The magnetization curve of the spin-(½, 1) Heisenberg asymmetric sawtooth chain

Each cell n ∈ ℤ has spins aₙ and bₙ of lengths ½ and 1 (ħ = 1), and

H = H₀ − h Sᶻ_total, with H₀ = Σₙ [aₙ·bₙ + 1.5 bₙ·aₙ₊₁ + 2 aₙ·aₙ₊₁].

Bound M, the ground state's Sᶻ per cell, for h ≥ 0.

Bounds on energies, M and h are rounded outwards (lower ones down, upper ones up). Widths come from the printed bounds.

Let e(h) be the ground-state energy per cell. At h = 1.2, the translates of

K = 0.42 a₁·b₁ + 0.58 a₂·b₂ + 0.86 b₁·a₂ + 0.64 b₂·a₃ + 0.76 a₁·a₂ + 1.24 a₂·a₃ − 0.32 aᶻ₁ − 0.62 aᶻ₂ − 0.26 aᶻ₃ − 0.4 bᶻ₁ − 0.8 bᶻ₂

add up to H. The lowest sectors of K begin at −1.783 for total Sᶻ = −½ (18 states), −2.393 for ½ (18), −2.43101 for 3/2 (12) and −2.396 for 5/2 (5). So e(1.2) ≥ −2.432.

Below, L ≤ e comes in the same way from clusters of up to seven spins, with the best added operator that cancels between translates. These are separate certificates, which are not printed, and L(1.2) = −2.342 improves on the bound from K. A matrix-product state with ⟨H₀⟩ ≤ ε and magnetization m (both rounded safely) gives e ≤ U = ε − hm, rounded up. Reversing all spins shows that M ≥ 0 for h > 0. A ground state at h is a trial state at h′, so (h′ − h)M ≤ U(h) − L(h′), and the best h′ on each side gives the last column. A cluster certificate proves M = 1.5 for h > 6.524.

h | ε | m | U | L | proved M
0 | −1.6474 | 0.5 | −1.6474 | −1.6497 | within ±0.51
0.6 | −1.64747 | 0.5 | −1.9474 | −1.94848 | 0.49 to 0.66
1.2 | −1.3684 | 0.7842 | −2.3094 | −2.342 | 0.60 to 0.94
1.8 | −1.1976 | 0.9018 | −2.8208 | −2.872 | 0.79 to 1.03
2.4 | −1.0705 | 0.9629 | −3.3814 | −3.462 | 0.86 to 1.06
3 | −0.9725 | 1 | −3.9725 | −4.062 | 0.91 to 1.10
3.6 | −0.8427 | 1.0391 | −4.5834 | −4.666 | 0.95 to 1.13
4.2 | −0.6675 | 1.084 | −5.2203 | −5.281 | 0.97 to 1.18
4.8 | −0.4361 | 1.1353 | −5.8855 | −5.937 | 1.01 to 1.25
5.4 | −0.1177 | 1.1976 | −6.5847 | −6.636 | 1.08 to 1.31
6 | 0.3757 | 1.2838 | −7.3271 | −7.382 | 1.15 to 1.38
6.6 | 1.75 | 1.5 | −8.15 | −8.15 | 1.5

The trial energy −1.64747 − 0.5h exceeds L(0) by at most 0.00223 and L(0.6) by at most 0.00101, so 0.5 − 0.00223/h ≤ M ≤ 0.5 + 0.00101/(0.6 − h) in between. For 0.15 ≤ h ≤ 0.45, this keeps M within 0.485 to 0.507, where 1/2 is 1/3 of saturation. The trial state at h = 0.6 has, averaged over n, ⟨aᶻₙ⟩ = −0.165, ⟨bᶻₙ⟩ = 0.665, ⟨aₙ·bₙ⟩ = −0.235, ⟨bₙ·aₙ₊₁⟩ = −0.914 and ⟨aₙ·aₙ₊₁⟩ = −0.021.

At h = 0.6, the rows 0 and 1.2 give (−1.6497 + 1.9474)/0.6 ≤ M ≤ (−1.9474 + 2.342)/0.6. That interval depends on the cluster (a run of sites in the order a₁, b₁, a₂, …) as follows. The row a₁…a₃ beats the −2.432 of K on the same cluster, because K has only simple weights and no other added operator.

best of up to three clusters of each length, by the sum of both L | L(0) | L(1.2) | M(0.6) | width, as a part of saturation | time
a₁b₁a₂ | −2.00001 | −2.724 | 0 to 1.30 | 87% | 0.07 s
b₁…a₃ | −1.801 | −2.712 | 0.24 to 1.28 | 69% | 0.1 s
a₁…a₃ | −1.665 | −2.406 | 0.47 to 0.77 | 20% | 0.2 s
b₁…a₄ | −1.6538 | −2.38 | 0.48 to 0.73 | 17% | 0.4 s
first table (up to 7 spins) | −1.6497 | −2.342 | 0.49 to 0.66 | 11% | 1 s

The rounded table can't prove an exactly flat plateau, but it limits how wide one can be. A state of magnetization M has ⟨H₀⟩ ≥ L + hM for every row of the first table. To be a ground state it must lie at or below every trial energy, which is possible only between the fields listed here for chosen values of M.

M | ⟨H₀⟩ ≥ | lowest h | highest h
0 | −1.6497 | 0 | (−1.64747 + 1.6497)/0.5 ≤ 0.01
1/2 | −1.64848 | 0 | (−1.3684 + 1.64848)/(0.7842 − 0.5) ≤ 0.99
1 | −1.062 | (−1.062 + 1.3684)/(1 − 0.7842) ≥ 1.41 | (−0.4361 + 1.062)/(1.1353 − 1) ≤ 4.63